Ground state of a quantum tree with four Dirichlet ends

The wires are BD of length 2; AB, BC, DF, GH, IO of length 3; BE, DG, FI, FO, GO, IO of length 6. On each, the Hamiltonian is −d²/dx². At an end marked O, ψ = 0. At the vertices A to I, ψ is continuous and its outgoing slopes add up to zero. Bound the lowest level λ₁.

Bounds are rounded outwards (lower ones down, upper ones up), and the tabulated energies are rounded up. Gaps come from the printed bounds.

The total length is 53, and cutting AB, BC, BD, BE or GH would isolate a part from O, so rearrangement onto an interval with one free end gives λ₁ ≥ π²/11236 ≥ 0.000878.

The torsion function w solves −w″ = 1. Its vertex values, named after the vertices, obey Σ(own − neighbour's)/ℓ = Σℓ/2, summed over a vertex's wires, of lengths ℓ:

2A − 2B = 9
−2A + 8B − 2C − 3D − E = 42
−2B + 2C = 9
−3B + 6D − 2F − G = 33
−B + E = 18
−2D + 4F − I = 45
−D + 4G − 2H = 45
−2G + 2H = 9
−F + 4I = 45

So (A, B, C, D, E, F, G, H, I) = (12703, 12316, 12703, 10080, 13864, 6666, 7362, 7749, 2634)/86.

wire | ℓ | w, with x from the first end | maximum | ∫w | ∫w²
AB | 3 | 12703/86 − x²/2 | 147.7 at A | 18861/43 | 64136.9
BC | 3 | 6158/43 + 3x − x²/2 | 147.7 at C | 18861/43 | 64136.9
BD | 2 | 6158/43 − 12x − x²/2 | 6158/43 at B | 261.1 | 34195.5
BE | 6 | 6158/43 + 6x − x²/2 | 6932/43 at E | 40044/43 | 144712.4
DF | 3 | 5040/43 − 1009x/86 − x²/2 | 5040/43 at D | 294.3 | 29271.3
DG | 6 | 5040/43 − 195x/86 − x²/2 | 5040/43 at D | 26937/43 | 65915.1
FI | 6 | 3333/43 − 207x/43 − x²/2 | 3333/43 at F | 14724/43 | 20651.6
GH | 3 | 3681/43 + 3x − x²/2 | 90.10 at H | 11430/43 | 23557.8
FO | 6 | 3333/43 − 853x/86 − x²/2 | 3333/43 at F | 10773/43 | 13476.1
GO | 6 | 3681/43 − 969x/86 − x²/2 | 3681/43 at G | 11817/43 | 16262.0
IO | 6 | 1317/43 − 181x/86 − x²/2 | 1317/43 at I | 4725/43 | 2492.2
IO | 3 | 1317/43 − 749x/86 − x²/2 | 1317/43 at I | 48.2 | 1009.0

For a positive function, the least value of −w″/w is a lower bound (Barta), so λ₁ ≥ 1/max w ≥ 0.006203. As a trial state, w gives λ₁ ≤ ∫w/∫w² ≈ 4282/479817, at most 0.008925.

A bound on λ₂ comes from the trace of the Green function. Between vertices it is the inverse R of the conductance matrix, and 43R has the lower triangle

A: 395
B: 266 266
C: 266 266 395
D: 180 180 180 180
E: 266 266 266 180 524
F: 96 96 96 96 96 120
G: 90 90 90 90 90 48 174
H: 90 90 90 90 90 48 174 303
I: 24 24 24 24 24 30 12 12 72

Setting ψ = 0 at all vertices lowers no level, and reduces Σ1/λₙ by T = Σℓ(Rᵤᵤ + Rᵤᵥ + Rᵥᵥ)/3 = (2781 + 2781 + 1252 + 6336 + 1188 + 2664 + 1332 + 1953 + 720 + 1044 + 432 + 216)/129 = 22699/129. It leaves the lowest levels π²/36 and π²/36. So 1/λ₁ ≤ T + 36/π², or λ₁ ≥ 0.005567, and 1/λ₂ ≤ T + 72/π² − 1/0.008925, or λ₂ ≥ 0.014.

With more digits, the energy of w is 4282.027/479816.7 ≈ 0.0089243, and its variance is 53/479816.7 − 0.0089243² ≈ 3.0816×10⁻⁵. Temple's bound is 0.0089243 − 3.0816×10⁻⁵/(0.014 − 0.0089243), so λ₁ ≥ 0.002853, no better than Barta's 0.006203. Each further step solves −v″ = w and replaces w by v. The table gives its energy and variance, and Temple's bound both with λ₂ ≥ 0.014 and with λ₂ ≥ 0.0386, which an exact count of levels proves.

step | upper | variance | lower, with 0.014 | with 0.0386 | smaller gap/upper | time so far
1 | 0.0089243 | 3.0816×10⁻⁵ | 0.002853 | 0.007885 | 12% | <1 ms
2 | 0.0085165 | 4.79×10⁻⁷ | 0.008429 | 0.008500 | 0.19% | 2 ms
3 | 0.00850431 | 1.67×10⁻⁸ | 0.00850127 | 0.00850375 | 0.0066% | 4 ms
4 | 0.0085038291 | 6.97×10⁻¹⁰ | 0.008503702 | 0.008503805 | 0.00028% | 6 ms